Six strictly correlated electrons in a row of four model atoms

On a continuous line, the density ρ is a sum of normalized peaks, with weights 1 for exp(−|x|), 3 for exp(−2|x − 3|), 1.5 for exp(−|x − 5|) and 0.5 for exp(−|x − 9|). Pairs at distance d repel with w = 1/d − 1/√(d² + 16). V is the least mean repulsion of any plan, a joint distribution of the six positions with density ρ.

Bounds on the repulsion are rounded outwards (lower ones down, upper ones up). Gaps come from the printed numbers.

Let N(x) be the mean number to the left of x. For falling, convex w, Seidl's plan is optimal (Colombo, De Pascale and Di Marino): draw t uniformly from (0, 1), and put the electrons where N(x) = t, t + 1, t + 2, t + 3, t + 4 and t + 5. It keeps the count in every interval as steady as whole numbers allow. Here the electrons' territories meet at x = 1.55, 2.77, 3.16, 3.91 and 5.42.

To bound its energy, cut t into K equal slices. Since w is convex, a pair's mean repulsion in a slice is at least w at its mean distance (Jensen), and at most the chord of w there, drawn across all distances that the positions' ranges allow (w at the least, if they are unbounded). For K = 5, with the chords from unrounded positions:
t | ranges of the positions | mean positions | repulsion ≥ | ≤
0 to 0.2 | −∞ to −0.93, 1.55 to 2.05, 2.77 to 2.86, 3.16 to 3.25, 3.91 to 4.21, 5.42 to 5.90 | −1.928, 1.827, 2.818, 3.201, 4.053, 5.640 | 6.39 | 7.04
0.2 to 0.4 | −0.93 to −0.24, 2.05 to 2.33, 2.86 to 2.94, 3.25 to 3.36, 4.21 to 4.54, 5.90 to 6.78 | −0.54, 2.20, 2.90, 3.30, 4.37, 6.29 | 6.49 | 6.93
0.4 to 0.6 | −0.24 to 0.19, 2.33 to 2.52, 2.94 to 3.01, 3.36 to 3.50, 4.54 to 4.84, 6.78 to 8.32 | −0.0194, 2.4335, 2.9743, 3.4271, 4.6914, 7.5534 | 6.26 | 6.63
0.6 to 0.8 | 0.19 to 0.78, 2.52 to 2.66, 3.01 to 3.08, 3.50 to 3.68, 4.84 to 5.10, 8.32 to 9.28 | 0.466, 2.595, 3.041, 3.584, 4.969, 8.833 | 6.13 | 6.46
0.8 to 1 | 0.78 to 1.55, 2.66 to 2.77, 3.08 to 3.16, 3.68 to 3.91, 5.10 to 5.42, 9.28 to ∞ | 1.1690, 2.7185, 3.1153, 3.7872, 5.2504, 10.2769 | 6.14 | 6.61

Averaging over the slices, with the last upper bound standing for V in gap/V:
K | V ≥ | V ≤ | gap/V | time
1 | 5.73 | no bound | – | 0.02 s
2 | 6.15 | 9.40 | 51% | 0.03 s
5 | 6.282 | 6.734 | 7.2% | 0.06 s
20 | 6.3133 | 6.3431 | 0.47% | 0.2 s
100 | 6.31566 | 6.31714 | 0.023% | 1 s
500 | 6.315799 | 6.315889 | 0.0014% | 5 s

The dual certificate is the Kantorovich potential u, whose slope at x is the leftward force from the other electrons when one is at x. With u(−∞) = 0, uncertified and from unrounded positions:
x | ρ | N(x) | the others | u′ | u
−3 | 0.025 | 0.025 | 1.6, 2.8, 3.2, 3.9, 5.5 | 0.06 | 0.14
−2 | 0.068 | 0.068 | 1.8, 2.8, 3.2, 4.0, 5.6 | 0.11 | 0.22
−1 | 0.19 | 0.186 | 2.0, 2.9, 3.2, 4.2, 5.9 | 0.19 | 0.37
0 | 0.51 | 0.509 | 2.4, 3.0, 3.4, 4.7, 7.6 | 0.32 | 0.62
1 | 0.25 | 0.857 | 2.7, 3.1, 3.7, 5.2, 9.6 | 0.68 | 1.09
2 | 0.51 | 1.173 | −1.1, 2.9, 3.2, 4.2, 5.8 | 2.16 | 2.32
3 | 3.1 | 2.577 | 0.1, 2.5, 3.5, 4.8, 8.2 | 0.46 | 6.77
4 | 0.69 | 4.065 | −2.0, 1.7, 2.8, 3.2, 5.6 | −1.96 | 2.84
5 | 0.81 | 4.724 | 0.5, 2.6, 3.0, 3.6, 9.0 | −0.87 | 1.61
6 | 0.30 | 5.232 | −0.8, 2.1, 2.9, 3.3, 4.3 | −0.55 | 0.90
7 | 0.14 | 5.431 | −0.2, 2.4, 3.0, 3.4, 4.6 | −0.27 | 0.50
8 | 0.13 | 5.554 | 0.1, 2.5, 3.0, 3.5, 4.8 | −0.14 | 0.30
9 | 0.26 | 5.736 | 0.6, 2.6, 3.1, 3.6, 5.0 | −0.08 | 0.19
10 | 0.097 | 5.903 | 1.2, 2.7, 3.1, 3.8, 5.3 | −0.05 | 0.13
11 | 0.036 | 5.964 | 1.4, 2.8, 3.1, 3.9, 5.4 | −0.03 | 0.09
12 | 0.013 | 5.987 | 1.5, 2.8, 3.2, 3.9, 5.4 | −0.02 | 0.06

Moving the peaks, with their shapes fixed (K = 200):
centres | V ≥ | V ≤
0, 1.5, 2.5, 4.5 | 9.95251 | 9.95323
0, 2.25, 3.75, 6.75 | 7.71005 | 7.71059
0, 4.5, 7.5, 13.5 | 4.85673 | 4.85707
0, 6, 10, 18 | 4.22019 | 4.22053